Is there a gap in a qubit chain with the moves 0001 ↔ 1000, 0011 ↔ 0101 and 0110 ↔ 1001?

Each site of an infinite chain has the states |0⟩, |1⟩, and H = Σhᵢ, where hᵢ acts on 4 consecutive sites as 3P₁ + P₂ + P₃ + P₄, with orthogonal projectors on
P₁: 2|0001⟩ − |1000⟩
P₂: |0011⟩ − |0101⟩
P₃: |0110⟩ − |1001⟩
P₄: |1010⟩
Bound Δ, the infimum of the positive spectrum over all finite defects and domain walls between zero-energy states.

All bounds are rounded outwards (lower ones down, upper ones up).

The moves conserve the count N(1). Up to period 3, the repeating patterns on which no term acts are 0 and 1.

Upper bounds. H maps a finite defect in such patterns only to other shapes and positions of it, and any positive level among these is at least Δ (z is the Bloch phase per step, tried at ±1). A search of hundreds of defects for low levels gave these examples:
- …000 1 000… only hops, in steps of 3. On it 5H = 15 − 6z − 6z⁻¹. At z = 1 this is 3/5.
- …111 00 111…, …111 010 111… and …111 0110 111… form a closed class, which stays in place. On it 2H = [[2,−1,−1], [−1,3,0], [−1,0,1]]. Here the lowest level is (2 − √3)/2 ≤ 0.1340.

On 5 sites, h₁+h₂ splits the strings on which it acts into connected classes:
00001 01000 (and 1 more with this spectrum): [[12,−6], [−6,3]]/5, eigenvalues 0, 3
00011 00101 10001 11000: [[29,−5,−12,0], [−5,5,0,0], [−12,0,30,−12], [0,0,−12,6]]/10, characteristic polynomial x(5x − 11)(5x² − 24x + 9), eigenvalues 0, (12 − 3√11)/5, 11/5, (12 + 3√11)/5
00110 01001 01010 (and 1 more with this spectrum): [[2,−1,−1], [−1,1,0], [−1,0,3]]/2, characteristic polynomial (x − 1)(4x² − 8x + 1), eigenvalues (2 − √3)/2, 1, (2 + √3)/2
00111 01011 (and 2 more with this spectrum): [[1,−1], [−1,1]]/2, eigenvalues 0, 1
10100 (and 1 more with this spectrum): 1

On 7 sites, h₁+h₂+h₃+h₄ has these lowest classes:
0000011 0000101 0010001 0011000 0100001 0100100 0101000: [[29,−5,−12,0,0,0,0], [−5,29,0,0,−12,0,0], [−12,0,30,−12,0,0,0], [0,0,−12,16,0,−5,−5], [0,−12,0,0,30,0,−12], [0,0,0,−5,0,5,0], [0,0,0,−5,−12,0,21]]/10, eigenvalues 0.121, 0.751, 1.23, 2.00, …
the 9 strings connected to 0000110: eigenvalues 0.00858, 0.754, 0.787, 1.90, …
the 31 strings connected to 0000111: eigenvalues 0.0127, 0.0571, 0.0806, 0.0832, …
0001100 0010010 0010100 1000100 1100000: [[34,−5,−5,−12,0], [−5,5,0,0,0], [−5,0,15,0,0], [−12,0,0,30,−12], [0,0,0,−12,6]]/10, characteristic polynomial 100x⁵ − 900x⁴ + 2541x³ − 2563x² + 711x − 9, eigenvalues 0.0133, 0.417, 1.37, 2.55, …
the 20 strings connected to 0001111: eigenvalues 0.00743, 0.0782, 0.103, 0.349, …
0011011 0100111 0101011: [[2,−1,−1], [−1,2,−1], [−1,−1,4]]/2, characteristic polynomial (2x − 3)(2x² − 5x + 1), eigenvalues (5 − √17)/4, 3/2, (5 + √17)/4
0110111 1001111 1010111 (and 2 more with this spectrum): [[1,−1,0], [−1,2,−1], [0,−1,3]]/2, characteristic polynomial (x − 1)(4x² − 8x + 1), eigenvalues (2 − √3)/2, 1, (2 + √3)/2

Lower bounds. Let εₘ be the least nonzero level of m consecutive terms with open ends. Terms more than 3 apart commute, so their products are ≥ 0, and ‖h‖ ≤ 3. Squaring the block and adding its translates, as Knabe did, then gives Δ ≥ (mεₘ − 3² × 3)/(m − 3), which no length below makes positive. A semidefinite program also looks for a γ for which H² − γH splits into positive m-term pieces and positive distant products, so Δ ≥ γ.
m | largest matrix | εₘ ≥ | in the class of | unknowns in the program | γ | seconds
4 | 31 | 0.00742 | 0001111 | 121 | fails (≈ −1.1) | 0.07
5 | 63 | 0.00806 | 00011111 | 850 | fails (≈ −0.26) | 0.4
6 | 126 | 0.00820 | 000111111 | 4360 | fails (≈ −0.082) | 13
7 | 247 | 0.00823 | 0001111111 | – | not run | 0.08

So Δ ≤ 0.1340, and none of these lower bounds is positive.